Density-matrix bounds for formaldehyde oxide (H₂COO) as it twists about C–O1, (6e, 6o)

The model geometry is planar Cs, with these bond lengths in Å: C–O1 1.26; O1–O2 1.30; C–H1 1.09; C–H2 1.08. Angles: O2–O1–C 121°, H1–C–O1 119°, H2–C–O1 116°. Dihedral: H1–C–O1–O2 0°. From there the two halves turn rigidly about C–O1, until the dihedral H1–C–O1–O2 is θ = 0°, 20°, 40°, 55°, 70°, 80° and 90°. At each point H is the Coulomb Hamiltonian of 6 electrons in the 6 natural orbitals of a singlet CASSCF/cc-pVDZ solution, with 9 inner orbitals kept full. This finite model is defined by its integrals in double precision, and its lower bounds say nothing about the continuum.

Orbitals at 0° (main atomic weights):
1: σ(C–H2); H2 1s 38%, C 2p 30%, C 2s 23%
2: σ(C–O1); O1 2p 54%, C 2p 32%
3: π(C–O1); O1 2p 56%, C 2p 38%
4: π*(C–O1); C 2p 59%, O1 2p 31%
5: σ*(C–O1); C 2p 29%, C 2s 27%, O1 2p 21%
6: σ*(C–H2); H2 1s 53%, C 2p 31%

E(θ) is H's lowest singlet eigenvalue, in millihartree (mEh) from −188.560 hartree. The correlation energy will mean its depth below the restricted Hartree–Fock solution of H that is reached from Φ, the closed-shell determinant of these orbitals with most weight in that state. How do the lower bounds hold up along this path, and do MP2 or coupled cluster fall below them?

Energy bounds are rounded outwards (lower ones down, upper ones up), and MP2, CCSD and CCSD(T) energies towards E. The bounds' gaps, and the percentages that follow, come from the printed numbers.

⟨H⟩ is linear in the one- and two-electron density matrices (the moments), so its minimum under conditions that every state obeys is a lower bound, here certified in interval arithmetic. The minimizing moments are called the optimum. With annihilators a, occupations n = a†a and their total N, ⟨B†B⟩ ≥ 0 for any linear combination B of monomials aa (D), a†a† (Q) or a†a (G). For aaa (T1) or a†aa (T2), the three-electron terms cancel in ⟨B†B + BB†⟩ ≥ 0. The moments are spin-invariant, and obey the sum rules ⟨X(N − 6)⟩ = ⟨XS_z⟩ = 0 for X = 1 or a†a.

Full CI gives the trial state Ψ, which is numerically exact, so the gaps below are the lower bounds' own slack.
θ | natural occupations | weight of Φ | correlation energy | E ≤
0° | 1.98 1.98 1.92 0.08 0.02 0.02 | 0.94 | 98.4 | −98.532
20° | 1.98 1.98 1.92 0.08 0.02 0.02 | 0.94 | 98.5 | −92.338
40° | 1.98 1.98 1.91 0.09 0.02 0.02 | 0.94 | 98.8 | −74.272
55° | 1.98 1.98 1.90 0.10 0.02 0.02 | 0.93 | 99.0 | −53.883
70° | 1.98 1.98 1.89 0.11 0.02 0.02 | 0.93 | 98.7 | −29.024
80° | 1.98 1.98 1.88 0.12 0.02 0.02 | 0.92 | 97.6 | −11.035
90° | 1.98 1.98 1.92 0.08 0.02 0.02 | 0.94 | 91.1 | 5.854

Lower bounds, with each gap as a share of the correlation energy:
θ | DQ | DQG | DQG+T1 | DQG+T1+T2
0° | −345 (250%) | −104.42 (6.0%) | −100.028 (1.5%) | −98.778 (0.25%)
20° | −338 (249%) | −98.30 (6.1%) | −93.838 (1.5%) | −92.582 (0.25%)
40° | −317 (246%) | −80.45 (6.3%) | −75.786 (1.5%) | −74.512 (0.24%)
55° | −293 (242%) | −60.31 (6.5%) | −55.410 (1.5%) | −54.118 (0.24%)
70° | −262 (236%) | −35.78 (6.8%) | −30.565 (1.6%) | −29.250 (0.23%)
80° | −239 (234%) | −17.94 (7.1%) | −12.574 (1.6%) | −11.253 (0.22%)
90° | −220 (248%) | −0.09 (6.5%) | 4.512 (1.5%) | 5.659 (0.21%)
mean seconds | 0.1 | 0.3 | 0.5 | 2.7

Next is the DQG optimum, uncertified. An eigenvalue is the least value of a condition's mean square over B with coefficients of norm 1 (– if above −10⁻⁵).
θ | DQG gap | largest difference from Ψ's occupations | T1 eigenvalue | T2 eigenvalue | gap closed by T1
0° | 5.888 | 0.0082 | −0.0040 | −0.0057 | 75%
20° | 5.962 | 0.0085 | −0.0041 | −0.0057 | 75%
40° | 6.178 | 0.0093 | −0.0041 | −0.0058 | 75%
55° | 6.427 | 0.010 | −0.0042 | −0.0064 | 76%
70° | 6.756 | 0.012 | −0.0045 | −0.0071 | 77%
80° | 6.905 | 0.012 | −0.0045 | −0.0074 | 78%
90° | 5.944 | 0.0085 | −0.0040 | −0.0061 | 77%

At 0°, Ψ has the leading weights |222000⟩ 0.940, |220200⟩ 0.032, |211110⟩ 0.011 (digits are occupations of that point's natural orbitals, in order). The DQG optimum violates T1, for example on orbitals 1 [σ(C–H2)], 3 [π(C–O1)] and 4 [π*(C–O1)]. Take B₁ = a₃↑a₁↓a₁↑ and B₂ = a₄↓a₄↑a₃↑ (braces are anticommutators).
rounded mean of | Ψ | DQG
{B₁†, B₁} = n₁↑n₁↓n₃↑ + (1−n₁↑)(1−n₁↓)(1−n₃↑) = 1 − n₁↑ − n₁↓ − n₃↑ + n₁↑n₁↓ + n₁↑n₃↑ + n₁↓n₃↑ | 0.9505 | 0.9511
{B₂†, B₂} = n₃↑n₄↑n₄↓ + (1−n₃↑)(1−n₄↑)(1−n₄↓) | 0.0006 | −0.0001
{B₁†, B₂} = [n₃↑ + (1−n₃↑)]a†₁↑a†₁↓a₄↓a₄↑ = a†₁↑a†₁↓a₄↓a₄↑ | −0.0148 | −0.0349
The last column's −0.0001 for B₂ is already impossible, and the cross term makes it worse. For B = B₁ + 17B₂, ⟨B†B + BB†⟩ = 0.9511 − 289×0.0001 − 34×0.0349 = −0.2644, against 0.6207 in Ψ. Alone, this 2×2 block gives E ≥ −104.34, closing 1.4% of the gap.

That optimum also violates T2, for example on orbitals 2 [σ(C–O1)], 4 [π*(C–O1)] and 5 [σ*(C–O1)]. For B = a†₄↓a₅↑a₂↑, {B†, B} = n₂↑(1−n₄↓)n₅↑ + (1−n₂↑)n₄↓(1−n₅↑) = n₄↓ − n₂↑n₄↓ + n₂↑n₅↑ − n₄↓n₅↑ has the mean 0.0017 in Ψ, but −0.0008 in that optimum. Alone, this inequality gains next to nothing.

At 80°, where the DQG gap is largest in mEh, Ψ has the leading weights |222000⟩ 0.921, |220200⟩ 0.050, |211110⟩ 0.0078. The DQG optimum violates T1, for example on orbitals 2 [σ(C–O1)], 5 [σ*(C–O1)] and 6 [σ*(C–H2)]. Take B₁ = a₆↓a₆↑a₂↑ and B₂ = a₆↓a₅↑a₂↑.
rounded mean of | Ψ | DQG
{B₁†, B₁} = n₂↑n₆↑n₆↓ + (1−n₂↑)(1−n₆↑)(1−n₆↓) = 1 − n₂↑ − n₆↑ − n₆↓ + n₂↑n₆↑ + n₂↑n₆↓ + n₆↑n₆↓ | 0.0125 | 0.0111
{B₂†, B₂} = n₂↑n₅↑n₆↓ + (1−n₂↑)(1−n₅↑)(1−n₆↓) | 0.0027 | 0.0014
{B₁†, B₂} = [n₂↑n₆↓ − (1−n₂↑)(1−n₆↓)]a†₆↑a₅↑ = −(1 − n₂↑ − n₆↓)a†₆↑a₅↑ | 0.0051 | 0.0055
In the last column the cross term's size exceeds the Cauchy–Schwarz limit √(0.0111×0.0014) = 0.0039. For B = B₁ − 2B₂, ⟨B†B + BB†⟩ = 0.0111 + 4×0.0014 − 4×0.0055 = −0.0053, against 0.0029 in Ψ. Alone, this 2×2 block gives E ≥ −17.86, closing 1.2% of the gap.

That optimum also violates T2, for example on orbitals 1 [σ(C–H2)], 2 [σ(C–O1)], 4 [π*(C–O1)], 5 [σ*(C–O1)] and 6 [σ*(C–H2)]. Take B₁ = a†₄↓a₆↑a₁↑ and B₂ = a†₄↓a₅↑a₂↑.
rounded mean of | Ψ | DQG
{B₁†, B₁} = n₁↑(1−n₄↓)n₆↑ + (1−n₁↑)n₄↓(1−n₆↑) = n₄↓ − n₁↑n₄↓ + n₁↑n₆↑ − n₄↓n₆↑ | 0.0036 | 0.0049
{B₂†, B₂} = n₂↑(1−n₄↓)n₅↑ + (1−n₂↑)n₄↓(1−n₅↑) | 0.0029 | 0.0008
{B₁†, B₂} = [(1−n₄↓) + n₄↓]a†₁↑a†₆↑a₅↑a₂↑ = a†₁↑a†₆↑a₅↑a₂↑ | −0.0026 | −0.0030
In the last column the cross term's size exceeds the Cauchy–Schwarz limit √(0.0049×0.0008) = 0.0020. For B = B₁ + 2B₂, ⟨B†B + BB†⟩ = 0.0049 + 4×0.0008 − 4×0.0030 = −0.0039, against 0.0048 in Ψ. Alone, this 2×2 block gives E ≥ −17.88, closing 0.9% of the gap.

At 90°, Ψ has the leading weights |222000⟩ 0.941, |220200⟩ 0.031, |211110⟩ 0.0091. The DQG optimum violates T1, for example on orbitals 2 [σ(C–O1)], 5 [σ*(C–O1)] and 6 [σ*(C–H2)]. Take B₁ = a₆↓a₆↑a₂↑ and B₂ = a₆↓a₅↑a₂↑.
rounded mean of | Ψ | DQG
{B₁†, B₁} = n₂↑n₆↑n₆↓ + (1−n₂↑)(1−n₆↑)(1−n₆↓) = 1 − n₂↑ − n₆↑ − n₆↓ + n₂↑n₆↑ + n₂↑n₆↓ + n₆↑n₆↓ | 0.0142 | 0.0124
{B₂†, B₂} = n₂↑n₅↑n₆↓ + (1−n₂↑)(1−n₅↑)(1−n₆↓) | 0.0017 | 0.0002
{B₁†, B₂} = [n₂↑n₆↓ − (1−n₂↑)(1−n₆↓)]a†₆↑a₅↑ = −(1 − n₂↑ − n₆↓)a†₆↑a₅↑ | 0.0042 | 0.0045
In the last column the cross term's size exceeds the Cauchy–Schwarz limit √(0.0124×0.0002) = 0.0016. For B = B₁ − 2B₂, ⟨B†B + BB†⟩ = 0.0124 + 4×0.0002 − 4×0.0045 = −0.0048, against 0.0042 in Ψ. Alone, this 2×2 block, the better of two tried, gives E ≥ 0.01, closing 1.7% of the gap.

MP2, CCSD (iterated from the CISD amplitudes) and CCSD(T) are floating-point values for the same H, on the restricted Hartree–Fock solution that Φ relaxes to.
θ | HOMO–LUMO gap (hartree) | MP2 | CCSD | CCSD(T)
0° | 0.74 | −79.0 | −97.77 | −98.13
20° | 0.73 | −72.5 | −91.55 | −91.93
40° | 0.70 | −53.6 | −73.41 | −73.86
55° | 0.66 | −32.2 | −52.90 | −53.47
70° | 0.61 | −5.7 | −27.82 | −28.62
80° | 0.58 | 13.5 | −9.62 | −10.65
90° | 0.70 | 26.4 | 7.17 | 6.20
All the values shown lie above the upper bounds, and so above E.

One point's lower bound and another's upper bound enclose E(90°) − E(0°), which the trial energies put at 104.386.
conditions | at least | at most | width over that
DQG | −0.09 − (−98.532) = 98.442 | 5.854 − (−104.42) = 110.274 | 11%
DQG+T1 | 4.512 − (−98.532) = 103.044 | 5.854 − (−100.028) = 105.882 | 2.7%
DQG+T1+T2 | 5.659 − (−98.532) = 104.191 | 5.854 − (−98.778) = 104.632 | 0.42%
DQG proves that 0° is the lowest of these points in this orbital space, whereas DQ cannot rule out 20°, 40°, 55°, 70°, 80° or 90°.